Lower bounds from spin-reflection positivity for decapentaene in the Hubbard model

The molecule is C₁₀H₁₂, with the SMILES C=CC=CC=CC=CC=C. Its 10 carbons, numbered in that order, have one π orbital each, and the nine bonds are 1–2–…–10. The Hamiltonian is H = −t Σ hᵢⱼ + U Σ nᵢ↑nᵢ↓, where hᵢⱼ = Σσ (c†ᵢσ cⱼσ + h.c.) hops along a bond. Here t = 1 and U = 3, so energies are in units of t.

E(M) is the lowest energy of this finite lattice model with 10 π electrons and Sᶻ = M, that is, with total spin at least M. We certify these energies and the spin gap.

Bounds are rounded outwards (lower ones down, upper ones up), unless marked ≈. Differences and percentages come from the printed numbers, and errors marked < are rounded up.

Atoms 1, 3, 5, 7 and 9 form one sublattice, against five in the other, and we start from half the difference, M = 0. Exchange particles and holes for the down spins, with a sign on one sublattice. A state becomes a 252×252 matrix W, indexed by the occupations a of five up electrons and b of five down holes. H acts as L(W) = TW + WT + D∘W, where T is the spinless hopping, ∘ multiplies entries, and D(a, b) = 15 − 3a·b. The cross term is minus a Gram matrix.

Replacing a Hermitian W by |W| can't raise that term and changes no other, so some lowest state has W₀ ⪰ 0 (Lieb). If W ≻ 0 and L(W) ⪰ eW, then E(0) tr(W₀W) = tr(W₀L(W)) ≥ e tr(W₀W). This matrix form of Barta's bound needs only 252×252 factorizations for 63,504 amplitudes. The Hückel levels are ±1.9190, ±1.6825, ±1.3097, ±0.8308 and ±0.2846. W = 1 has L(W) = 2T, so the lowest five give e ≈ 2×(−6.0266) = −12.0532. The best determinant found gives −5.41140 and a converged Lanczos vector −6.46703. Errors below are measured from the latter, as shares of the correlation energy between the two, 1.05563.

The matrix exp(−βT) is a projected spin-density-wave state, and multiplying its entries by exp(−gD), a Gutzwiller factor, keeps it positive. With tr W² = 1 and δ = 10⁻⁷ added to the diagonal, the largest e and the Rayleigh quotient bracket E(0) (a dash is below −100):

β | g = 0 | g = 0.05 | g = 0.1 | g = 0.2 | g = 0.3
0.3 | [−8.4, −4.3] | [−8.7, −3.9] | [−9.1, −3.5] | [−9.7, −2.8] | [−10.2, −2.2]
0.5 | [−8.3, −5.4] | [−7.5, −5.2] | [−7.9, −4.9] | [−8.7, −4.1] | [−9.3, −3.3]
0.7 | [−29, −5.74] | [−10.7, −5.81] | [−7.15, −5.70] | [−8.0, −5.1] | [−8.7, −4.2]
1.5 | [–, −5.1] | [−46, −5.79] | [−19, −6.17] | [−7.38, −6.30] | [−7.7, −5.79]
3 | [–, −4.7] | [−65, −5.4] | [−31, −5.93] | [−16.5, −6.31] | [−12.7, −6.00]
10 | [–, −4.5] | [–, −5.2] | [−55, −5.79] | [−31, −6.20] | [−22, −5.94]

The best lower bound here, at β = 0.7 and g = 0.1, errs by 65%, and the best upper bound, at β = 3 and g = 0.2, by 15%. The latter state's own lower bound is worse than that of W = 1. Lanczos vectors grown from W = 1 needn't be positive, so δ is tuned for their lower bounds.

steps | least eigenvalue of W | δ | E(0) ≥ | error | E(0) ≤ | error
4 | −0.03 | 0.1 | −8.27 | 171% | −5.409 | 100%
8 | −0.01 | 0.1 | −7.69 | 116% | −6.359 | 10%
12 | −0.003 | 0.03 | −8.22 | 166% | −6.456 | 1.0%
16 | −7×10⁻⁴ | 0.003 | −6.85 | 36% | −6.46609 | 0.089%
24 | −4×10⁻⁶ | 10⁻⁴ | −6.69 | 21% | −6.46703 | <0.0010%

After 69 Lanczos steps, W's eigenvalues begin 0.771, 0.363, 0.258, 0.205 and 0.174, and two of the 252 are below 10⁻⁷. With δ = 10⁻⁹ it proves −6.46704 ≤ E(0) ≤ −6.46703, in 0.4 s. Other sectors go the same way.

M | size of W | free electrons | E(M) ≥ | E(M) ≤ | E(M) − E(M − 1)
0 | 252 | −12.0532 | −6.4671 | −6.4670 | –
1 | 210 | −11.4840 | −6.1518 | −6.1517 | [0.3152, 0.3154]
2 | 120 | −9.8224 | −5.1991 | −5.1990 | [0.9526, 0.9528]
3 | 45 | −7.2030 | −3.7434 | −3.7433 | [1.4556, 1.4558]
4 | 10 | −3.8380 | −1.9553 | −1.9552 | [1.7880, 1.7882]
5 | 1 | 0.0000 | 0.0000 | 0.0000 | [1.9552, 1.9553]

So the ground state is a singlet, and the lowest state of higher spin is 0.3152 to 0.3154 above it, against 0.5692 for free electrons.